Error bounds on the electric field gradient at N in HPN

HPN lies in the yz plane, with z pointing from P to N and H on the +y side. It has P–H = 1.46 Å, P–N = 1.57 Å and ∠HPN = 100°. Ĥ is the Coulomb Hamiltonian of 9 electrons (14 more are frozen) in 8 orbitals: 7a′² 8a′² 9a′² 2a″² 10a′¹ of Hartree–Fock (ROHF) in cc-pVDZ, and the 3 virtual combinations closest to the STO-3G space. Its rounded integrals define a finite-basis problem, not the continuum one. Energies are in mEh, with totals counted from E(ROHF) = −395.684 Eh. The spin-averaged Fock levels are 7a′ −733 (51% on P), 8a′ −526 (50% on N), 9a′ −451 (69% on P), 2a″ −430 (57% on N), 10a′ −174 (93% on N), 3a″ 145 (57% on P), 11a′ 400 (59% on P) and 12a′ 542 (61% on P). Percentages are uncertified weights of orbitals on atoms and, below, of vectors in excitations i → a of the ROHF determinant (only the largest are listed).

ψ is the lowest of 1204 ²A′ states (in Cs), and A is the electric field gradient at N, Σq(3x² − r²)/r⁵ over all other charges q, about that nucleus (in a.u.). Operators are projected on these states. Enclose ⟨A⟩ in ψ from the means E, a and standard deviations σ, Δ of Ĥ, A in trial states φ: configuration interaction truncated by excitation rank. A sharp floor under the second level may be used. Bounds are rounded outwards. Widths are taken from the printed bounds; other table entries, intermediate steps and diagnostics use unrounded values.

As an exception, ratios quoted in the text come from the printed numbers. Bounds on sin θ are rounded up, and the worst-case cos θ down.

The one-electron matrix of A has the rounded eigenvalues −2.4, 0.002 (×2), 0.01, 0.02, 0.03, 1.13, 1.53, and the nuclei and frozen electrons add −0.004. Filling the unrounded ones from either end with 5 up spins and 4 down spins gives A₋ = −4.8 ≤ A ≤ A₊ = 5.5. Shell by shell, ROHF gives −0.004 (nuclei and frozen electrons) + 2×0.056 (7a′) + 2×0.445 (8a′) + 2×0.286 (9a′) − 2×0.969 (2a″) + 1.035 (10a′) ≈ 0.67. The determinant's Δ² = 2×1.18² (2a″ → 3a″) + 2×0.565² (8a′ → 12a′) + 2×0.435² (9a′ → 12a′) + 2×0.200² (7a′ → 12a′) + 0.264² (10a′ → 11a′) + … ≈ 2.01², and its σ² = 305² is 20% 2a″² → 3a″², 14% 9a′ 2a″ → 3a″ 12a′ and 12% 8a′ 2a″ → 3a″ 12a′. The second ²A′ level (54% 9a′ → 10a′), rounded down, is β = 33. A verified Cholesky factorization of Ĥ − β plus a rank-one term proves that only ψ lies below it (this step needs the whole matrix, and is not timed below).

Write ψ = φ cos θ + χ sin θ, with χ ⊥ φ. Any admixture of levels above β adds to the spread of φ's energy, so (Temple, Eckart) tan θ ≤ σ/(β − E), which for CISD is 100.9/(33 + 78.4): at worst, sin θ = 0.672 and cos θ = 0.7405. If B ⪰ 0 has mean b in φ, Cauchy–Schwarz gives ⟨B⟩ ≥ ⟨ψ|B|φ⟩²/b ≥ (b cos θ − Δ sin θ)²/b for a positive bracket (Weinhold). Here a = 0.71 and Δ = 1.925. For B = A + 4.8 the bracket is 5.51×0.7405 − 1.925×0.672 = 2.79, so ⟨A⟩ ≥ −4.8 + 2.79²/5.51 ≈ −3.4. For B = 5.5 − A the bracket is 4.79×0.7405 − 1.925×0.672 = 2.25, so ⟨A⟩ ≤ 5.5 − 2.25²/4.79 ≈ 4.5.

The same steps for each trial state, with the milliseconds taken to find it, give:
φ | dimension | ms | E | σ | a | Δ | sin θ ≤ | lower | upper
ROHF | 1 | <0.1 | 0.0 | 305 | 0.67 | 2.01 | 0.995 | A₋ | A₊
CIS | 20 | 0.3 | −3.9 | 303 | 0.67 | 2.00 | 0.993 | A₋ | A₊
CISD | 148 | 2 | −78.4 | 101 | 0.71 | 1.93 | 0.672 | −3.4 | 4.5
CISDT | 504 | 14 | −80.4 | 79.6 | 0.72 | 1.93 | 0.575 | −2.7 | 3.9
CISDTQ | 936 | 80 | −83.4 | 17.3 | 0.72 | 1.93 | 0.148 | 0.0 | 1.4
CISDTQ5 | 1154 | 160 | −83.5 | 8.01 | 0.72 | 1.93 | 0.0687 | 0.43 | 1.01
CISDTQ56 | 1201 | 190 | −83.5 | 0.510 | 0.722 | 1.93 | 0.00438 | 0.704 | 0.739

The ROHF value, 0.6679, is first excluded by CISDTQ56, and that proves that correlation in this space raises ⟨A⟩ by 0.036 to 0.072 a.u. ⟨A⟩ is positive, as CISDTQ5 is the first to prove. The width at CISDTQ56 is 65% of 0.0540, the distance from ROHF's 0.6679 to the uncertified true 0.7219.

Diagonalization (uncertified) gives E₀ = −83.52 and ⟨A⟩ = 0.7219, and locates the slack. For some of the trial states, the table compares the bound on sin θ that an exact E₀ would allow with the true value, and then shows what the error χ is made of and how much it changes ⟨A⟩:
φ | E − E₀ | Eckart's √((E − E₀)/(β − E₀)) | true sin θ | χ | cosine of χ and (A − a)φ | linear term, sin 2θ ⟨χ, Aφ⟩ | ⟨A⟩ − a
CISD | 5.2 | 0.22 | 0.062 | 40% quadruples | 0.040 | 0.0096 | 0.0083
CISDT | 3.1 | 0.17 | 0.043 | 84% quadruples | 0.031 | 0.0050 | 0.0044
CISDTQ | 0.11 | 0.031 | 0.0064 | 79% 5-fold excitations | 0.0073 | 0.00018 | 0.00017
CISDTQ5 | 0.020 | 0.014 | 0.0025 | 97% 6-fold excitations | 0.0048 | 4.6×10⁻⁵ | 4.5×10⁻⁵
CISDTQ56 | 7.0×10⁻⁵ | 0.00078 | 0.00014 | 99% 7-fold excitations | 0.0012 | 6.2×10⁻⁷ | 6.3×10⁻⁷

At CISDT, the bound on sin θ is 13 times the truth: it allows for an error only 117 above E₀, while the root-mean-square excitation is 1870. For CISDT, (A − a)φ is 93% singles and χ mainly quadruples, and taking the two as parallel overstates the linear term 32-fold.

With CISDTQ56's sin θ ≤ 0.00438, other observables are bounded too:
observable | range | ROHF | a | Δ | lower | upper
spatial extent, Σr² over the 9 active electrons, about the centre of nuclear charge (in a₀²) | [47.3, 76] | 67.097 | 66.585 | 4.98 | 66.541 | 66.629
quadrupole moment Θ_xx, ½Σq(3x² − r²) over all charges q, about the centre of nuclear charge (in ea₀²) | [−11.9, 12] | 1.22 | 1.015 | 3.27 | 0.985 | 1.044

Varying P–N, with new orbitals, CISDTQ56 gives:
P–N | β − E | σ | sin θ ≤ | range | a | Δ | lower | upper
1.40 Å | 115 | 0.440 | 0.00385 | [−5, 5.6] | 0.787 | 2.08 | 0.770 | 0.804
1.57 Å | 117 | 0.510 | 0.00438 | [−4.8, 5.5] | 0.722 | 1.93 | 0.704 | 0.739
1.80 Å | 119 | 0.477 | 0.00400 | [−4.61, 5.22] | 0.601 | 1.74 | 0.587 | 0.616
2.10 Å | 111 | 0.403 | 0.00362 | [−4.62, 4.96] | 0.412 | 1.49 | 0.401 | 0.423
2.50 Å | 93 | 0.225 | 0.00241 | [−4.46, 4.79] | 0.234 | 1.08 | 0.228 | 0.240

So ⟨A⟩ falls at each step from 1.40 Å to 2.50 Å.